A quantum dot of 24 unit cubes in three layers

Layer 1:
· · A B
C D E F
G H I J
K L M ·

Layer 2:
· · N O
P Q R ·
S T U ·
V W · ·

Layer 3:
· · · ·
· · · ·
· · X ·
· · · ·

Layers are stacked along z, with x to the right and y up the page. Bound the lowest eigenvalue λ of the continuum −∇² in the union of A to X, with ψ = 0 on its surface. Where is the coarse lower bound's slack?

Bounds are rounded outwards (lower ones down, upper ones up). Gaps come from the printed bounds.

Enlarging the dot lowers λ, so the enclosing 4×4×3 box gives λ ≥ π²(1/16 + 1/16 + 1/9) ≥ 2.330. The ball of the same volume 24, with a radius just under 1.7895, lies lower too (Faber–Krahn), so λ ≥ π²/1.7895² ≥ 3.082. Along a wall-to-wall chord of length ℓ, the kinetic energy is at least π²/ℓ² per unit probability. Summed over the axis-parallel chords through a point, 1/ℓ² is 1/16 + 1/16 + 1/9 = 17/72 in I; 1/9 + 1/9 + 1/9 = 1/3 in U; 1/16 + 1/16 + 1/4 = 3/8 in E; 1/16 + 1/9 + 1/4 = 61/144 in C, D, G and H; 1/9 + 1/9 + 1/4 = 17/36 in K, L, P, Q, R, S and T; 1/16 + 1/4 + 1/4 = 9/16 in A; and no less in B, F, J, M, N, O, V, W and X. So λ ≥ 17π²/72 ≥ 2.330.

A plane section, which costs at least its own lowest level (certified separately), can replace two of the chords. Each cube then pays for its section and for the chord normal to it.

normal | sections and their lower bounds | a cheapest cube | λ ≥
x | AEIMNRUX 3.40; CGKPSV, DHLQTW 3.56; BFJO 9.35 | E: 3.40 + π²/16 | 4.01
y | GHIJSTUX 3.40; CDEFPQR 3.49; KLMVW 4.69; ABNO 4.93 | I: 3.40 + π²/16 | 4.01
z | ABCDEFGHIJKLM 1.79; NOPQRSTUVW 2.68; X 19.73 | I: 1.79 + π²/9 | 2.88

The inscribed 3×2×2 box CDEGHIPQRSTU gives λ ≤ 11π²/18 ≤ 6.032. A better trial state mixes the normalized ground states of four boxes, each extended by zero: u₁ on CDEGHIPQRSTU (3×2×2, level 6.032), u₂ on CDGHKLPQSTVW (2×3×2, level 6.032), u₃ on CDEGHIKLM (3×3×1, level 12.07) and u₄ on ABEFIJ (2×3×1, level 13.44). Where they overlap, (∫uᵢuⱼ, ∫∇uᵢ·∇uⱼ) is (0.656, 3.06) for u₁u₂; (0.486, 2.27) for u₁u₃ and u₂u₃; (0.0907, 0.00696) for u₁u₄; (0.113, 0.737) for u₃u₄. These are rounded to the safe side, and ψ = 10u₁ + 10u₂ + u₃ + u₄ has ∫ψ² ≥ 354.68 and ∫|∇ψ|² ≤ 1936.3232, so λ ≤ 5.460.

Hersch's method gives each shared face its own number p, and adds p∫ψ² over that face to the energy on one side and −p∫ψ² on the other, which changes nothing in total. Each cube then separates into intervals with these Robin coefficients at their ends (∞ at walls), and λ is at least the lowest cube's level. The table gives each interval's two coefficients and its ground state, with rounded constants and coordinates measured within the cube, and adds up the exact levels, each rounded down.

cube | x ends: ground state | y | z | level ≥
A | (∞, 1.5): sin(2.17x) | (−1.8, ∞): sinh(1.68(1−y)) | (∞, 0.3): sin(1.74z) | 4.72 − 2.82 + 3.03 = 4.93
B | (−1.5, ∞): sinh(1.29(1−x)) | (−0.1, ∞): sin(1.50(1−y)) | (∞, 1): sin(2.03z) | −1.66 + 2.26 + 4.11 = 4.71
C | (∞, −0.6): sin(1.05x) | (−0.6, ∞): sin(1.05(1−y)) | (∞, 0.1): sin(1.63z) | 1.10 + 1.10 + 2.66 = 4.86
D | (0.6, 0.2): cos(0.848x − 0.62) | (−0.4, ∞): sin(1.26(1−y)) | (∞, 0): sin(πz/2) | 0.71 + 1.59 + 2.46 = 4.76
E | (−0.2, 2.3): sin(0.969(1−x) + 0.40) | (−0.1, 1.8): sin(0.973(1−y) + 0.50) | (∞, 0.2): sin(1.69z) | 0.93 + 0.94 + 2.85 = 4.72
F | (−2.3, ∞): sinh(2.25(1−x)) | (−0.1, 0.1): exp(−0.1y) | (∞, ∞): sin(πz) | −5.06 − 0.01 + 9.86 = 4.79
G | (∞, −0.6): sin(1.05x) | (0.7, 0.6): cos(1.08y − 0.57) | (∞, 0): sin(πz/2) | 1.10 + 1.16 + 2.46 = 4.72
H | (0.6, 0.7): cos(1.08x − 0.51) | (0.9, 0.4): cos(1.06y − 0.70) | (∞, 0): sin(πz/2) | 1.16 + 1.12 + 2.46 = 4.74
I | (−0.7, 2.8): sin(0.287(1−x) + 0.10) | (1.9, 0.1): sin(1.12y + 0.53) | (∞, 0.5): sin(1.84z) | 0.08 + 1.26 + 3.37 = 4.71
J | (−2.8, ∞): sinh(2.78(1−x)) | (∞, 0.1): sin(1.63y) | (∞, ∞): sin(πz) | −7.72 + 2.66 + 9.86 = 4.80
K | (∞, −0.4): sin(1.26x) | (∞, −0.7): sin(0.921y) | (∞, −0.1): sin(1.50z) | 1.59 + 0.84 + 2.26 = 4.69
L | (0.4, 1.5): cos(1.21x − 0.32) | (∞, −0.9): sin(0.542y) | (∞, 0.3): sin(1.74z) | 1.46 + 0.29 + 3.03 = 4.78
M | (−1.5, ∞): sinh(1.29(1−x)) | (∞, −1.9): sinh(1.80y) | (∞, ∞): sin(πz) | −1.66 − 3.24 + 9.86 = 4.96
N | (∞, 2.3): sin(2.35x) | (−1.7, ∞): sinh(1.55(1−y)) | (−0.3, ∞): sin(1.35(1−z)) | 5.50 − 2.42 + 1.82 = 4.90
O | (−2.3, ∞): sinh(2.25(1−x)) | (∞, ∞): sin(πy) | (−1, ∞): (1−z) | −5.06 + 9.86 = 4.80
P | (∞, −0.6): sin(1.05x) | (−0.5, ∞): sin(1.17(1−y)) | (−0.1, ∞): sin(1.50(1−z)) | 1.10 + 1.35 + 2.26 = 4.71
Q | (0.6, 0): cos(0.705(1−x)) | (−0.3, ∞): sin(1.35(1−y)) | (0, ∞): cos(πz/2) | 0.49 + 1.82 + 2.46 = 4.77
R | (0, ∞): cos(πx/2) | (−0.5, 1.7): sin(0.499(1−y) + 0.29) | (−0.2, ∞): sin(1.43(1−z)) | 2.46 + 0.24 + 2.05 = 4.75
S | (∞, −0.5): sin(1.17x) | (0.6, 0.5): cos(1.00y − 0.54) | (0, ∞): cos(πz/2) | 1.35 + 1.00 + 2.46 = 4.81
T | (0.5, 0.7): cos(1.04x − 0.45) | (1.2, 0.3): cos(1.10y − 0.83) | (0, ∞): cos(πz/2) | 1.08 + 1.20 + 2.46 = 4.74
U | (−0.7, ∞): sin(0.921(1−x)) | (∞, 0.5): sin(1.84y) | (−0.5, 3.8): sin(0.807(1−z) + 0.21) | 0.84 + 3.37 + 0.65 = 4.86
V | (∞, −0.6): sin(1.05x) | (∞, −0.6): sin(1.05y) | (0.1, ∞): sin(1.63(1−z)) | 1.10 + 1.10 + 2.66 = 4.86
W | (0.6, ∞): sin(1.88(1−x)) | (∞, −1.2): sinh(0.790y) | (−0.3, ∞): sin(1.35(1−z)) | 3.53 − 0.63 + 1.82 = 4.72
X | (∞, ∞): sin(πx) | (∞, ∞): sin(πy) | (−3.8, ∞): sinh(3.80(1−z)) | 9.86 + 9.86 − 14.42 = 5.30

Hence λ ≥ 4.69, set by K, which beats the planes' 4.01. Subdividing tightens this. Each row below uses the optimal p on its grid for the lower bound, and Rayleigh–Ritz with piecewise triquadratic functions for the upper one. Graded parts grow as 1:3:5 from both ends.

parts per side | numbers p | functions | lower | upper | gap/upper | time
1 | 41 | 89 | 4.77 | 5.07 | 5.9% | 10 ms
2 equal | 452 | 1083 | 4.86 | 5.01 | 3.0% | 60 ms
4 equal | 4112 | 10391 | 4.926 | 4.993 | 1.3% | 0.9 s
4 graded | 4112 | 10391 | 4.942 | 4.988 | 0.92% | 0.9 s
6 graded | 14436 | 37139 | 4.961 | 4.986 | 0.50% | 16 s

With undivided cubes, the best p makes all 24 levels equal, and their Lagrange multipliers act as probabilities. On the best trial state the 24 inequalities have a total slack of 4.986 − 4.77 ≈ 0.22. The shares, uncertified, are:

cube | multiplier | trial probability | slack
H | 17.6% | 18.6% | 7.6%
T | 17.2% | 17.4% | 21.4%
D | 7.7% | 8.5% | 2.2%
Q | 7.9% | 8.3% | 3.3%
G | 6.0% | 7.3% | 0.3%
S | 6.0% | 7.2% | 0.4%
I | 6.1% | 5.1% | 13.2%
U | 4.9% | 4.0% | 10.1%
E | 5.3% | 3.8% | 13.2%
L | 3.9% | 3.6% | 7.9%
R | 4.5% | 3.3% | 7.2%
W | 3.0% | 2.8% | 4.5%
C | 2.1% | 2.8% | <0.1%
P | 2.1% | 2.7% | <0.1%
K | 1.8% | 2.0% | 0.1%
V | 1.9% | 1.9% | 0.4%
M | 0.5% | 0.3% | 2.8%
A | 0.4% | 0.1% | 1.3%
F | 0.3% | 0.1% | 0.8%
N | 0.3% | 0.1% | 1.6%
J | 0.2% | 0.1% | 0.6%
X | 0.1% | <0.1% | 0.8%
the other two together | 0.2% | <0.1% | 0.3%